The mixture A₅B₅C₂ in a one-dimensional trap, with contact forces

Five bosons A of mass 1, five bosons B of mass 1 and two bosons C of mass 4 move in ℝ, each with p²/2m + ½mx² (ħ = ω = 1). A pair at distance r has V = 0.25δ(r) for AA, V = −0.75δ(r) for AB, V = 0.5δ(r) for AC, V = 0 for BB, V = δ(r) for BC and V = −0.25δ(r) for CC. E is the ground-state energy.

Bounds, including those on the pairs' levels, are rounded outwards (lower ones down, upper ones up). The gap and percentages come from the printed numbers.

The total mass is 5 + 5 + 8 = 18. Post's identity makes H − 1/2 a sum of pair terms ½wp² + ½kr² + V, with k = mm′/18 and w = (m + m′)²/(18mm′). For gδ(r) the lowest level is η√(wk), where 2Γ(¾ − η/2)/Γ(¼ − η/2) = −γ and γ = g/(w³k)^¼.
pair | number | k | w | √(wk) | γ | η | level ≥
AA | 10 | 1/18 | 2/9 | 0.1111 | 1.591 | 1.0204 | 0.1133
AB | 25 | 1/18 | 2/9 | 0.111111 | −4.77297077 | −11.379687 | −1.2645
AC | 10 | 2/9 | 25/72 | 0.2778 | 1.610 | 1.0237 | 0.2843
BB | 10 | 1/18 | 2/9 | 0.1111 | 0 | 0.5000 | 0.0555
BC | 10 | 2/9 | 25/72 | 0.27778 | 3.220 | 1.20556 | 0.3348
CC | 1 | 8/9 | 2/9 | 0.4444 | −0.7955 | −0.1175 | −0.0523
So E ≥ 0.5 + 10 × 0.1133 − 25 × 1.2645 + 10 × 0.2843 + 10 × 0.0555 + 10 × 0.3348 − 0.0523 = −23.2858.

The internal kinetic energy of A₅, B₅ and C₂ can be reshared, since any normalized mix of pᵢ − P/N, pⱼ − P′/N′ and two species' relative momentum is conjugate to r, with P and P′ their total momenta. A share s from N bosons of total mass M gives like pairs w = 4s/M, and n unlike pairs √w = Σ√(s(N − 1)²/Mn) + √((M + M′)²/18MM′n). A gives 0.042 (was 5/18) to AA, 0.911 (was 5/18) to AB and 0.047 (was 4/9) to AC; B gives 0.923 (was 5/18) to AB, 0.008 (was 5/18) to BB and 0.069 (was 4/9) to BC; C gives 0.219 (was 5/18) to AC, 0.318 (was 5/18) to BC and 0.463 (was 4/9) to CC (0.20 s to optimize).
pair | w, rounded down | √(wk) | γ | η | level ≥
AA | 0.042 × 4/5 ≥ 0.033600 | 0.04320 | 6.562 | 1.3401 | 0.0578
AB | [√(0.911 × 16/125) + √(0.923 × 16/125) + √(2/225)]² ≥ 0.60759 | 0.1837 | −2.2448 | −2.4726 | −0.4543
AC | [√(0.047 × 8/25) + √(0.219 × 1/80) + √(169/7200)]² ≥ 0.10769 | 0.1547 | 3.874 | 1.2465 | 0.1928
BB | 0.008 × 4/5 ≥ 0.0064000 | 0.01886 | 0 | 0.5000 | 0.0094
BC | [√(0.069 × 8/25) + √(0.318 × 1/80) + √(169/7200)]² ≥ 0.13311 | 0.1720 | 6.609 | 1.3412 | 0.2306
CC | 0.463 × 1/2 ≥ 0.23150 | 0.4536 | −0.7715 | −0.0931 | −0.0423
Now E ≥ 0.5 + 10 × 0.0578 − 25 × 0.4543 + 10 × 0.1928 + 10 × 0.0094 + 10 × 0.2306 − 0.0423 = −5.9938.

From above take exp(−½Σar²), with a = 0.083 for AA, 0.36 for AB, 0.045 for AC, 0.16 for BB, 0.0068 for BC and 1.6 for CC. A pair has ⟨r²⟩ = (1/2)R and ⟨δ⟩ = 1/√(πR), where R is its resistance in a network of conductances a. Modes within A have stiffness 5 × 0.083 + 5 × 0.36 + 2 × 0.045 = 2.305, within B have stiffness 5 × 0.36 + 5 × 0.16 + 2 × 0.0068 = 2.6136 and within C have stiffness 5 × 0.045 + 5 × 0.0068 + 2 × 1.6 = 3.459. Energies are rounded up.
pair | R | (1/4)a(1/m + 1/m′) | (1/4)kR | ⟨V⟩ | all such pairs
AA | 2/2.305 ≈ 0.8677 | 0.0415 | 0.0121 | 0.1515 | 2.0510
AB | (4/5)/2.305 + (4/5)/2.6136 + 1/9.0591 ≈ 0.7635 | 0.1800 | 0.0107 | −0.4842 | −7.3375
AC | (4/5)/2.305 + (1/2)/3.459 + 1/0.5175 ≈ 2.424 | 0.0141 | 0.1347 | 0.1812 | 3.3000
BB | 2/2.6136 ≈ 0.7652 | 0.0800 | 0.0107 | 0 | 0.9070
BC | (4/5)/2.6136 + (1/2)/3.459 + 1/0.49657 ≈ 2.4645 | 0.0022 | 0.1370 | 0.3594 | 4.9860
CC | 2/3.459 ≈ 0.5782 | 0.2000 | 0.1285 | −0.1854 | 0.1431
With the centre of mass, E ≤ 4.5496.

So −5.9938 ≤ E ≤ 4.5496. The gap 10.5434 is 55% of the trial state's Σ|⟨V⟩| = 19.2, and resharing closed 62% of Post's. Gaussians of the unrounded widths overshoot the reshared levels by totals of 1.1548 for AA, 4.4934 for AB, 1.3421 for AC, 0.0339 for BB, 2.7930 for BC and 0.0855 for CC, leaving 0.6407 for the trial state's extra kinetic energy and rounding. Attraction wins, as E is below the free 6.

Changing only AB gives:
V for AB | A's share to AB | Post | reshared | upper
0.75δ(r) | 0.43 | 11.901 | 12.061 | 18.156
−0.375δ(r) | 0.723 | 0.531 | 3.702 | 9.484
−1.5δ(r) | 0.988 | −118.229 | −39.183 | −13.182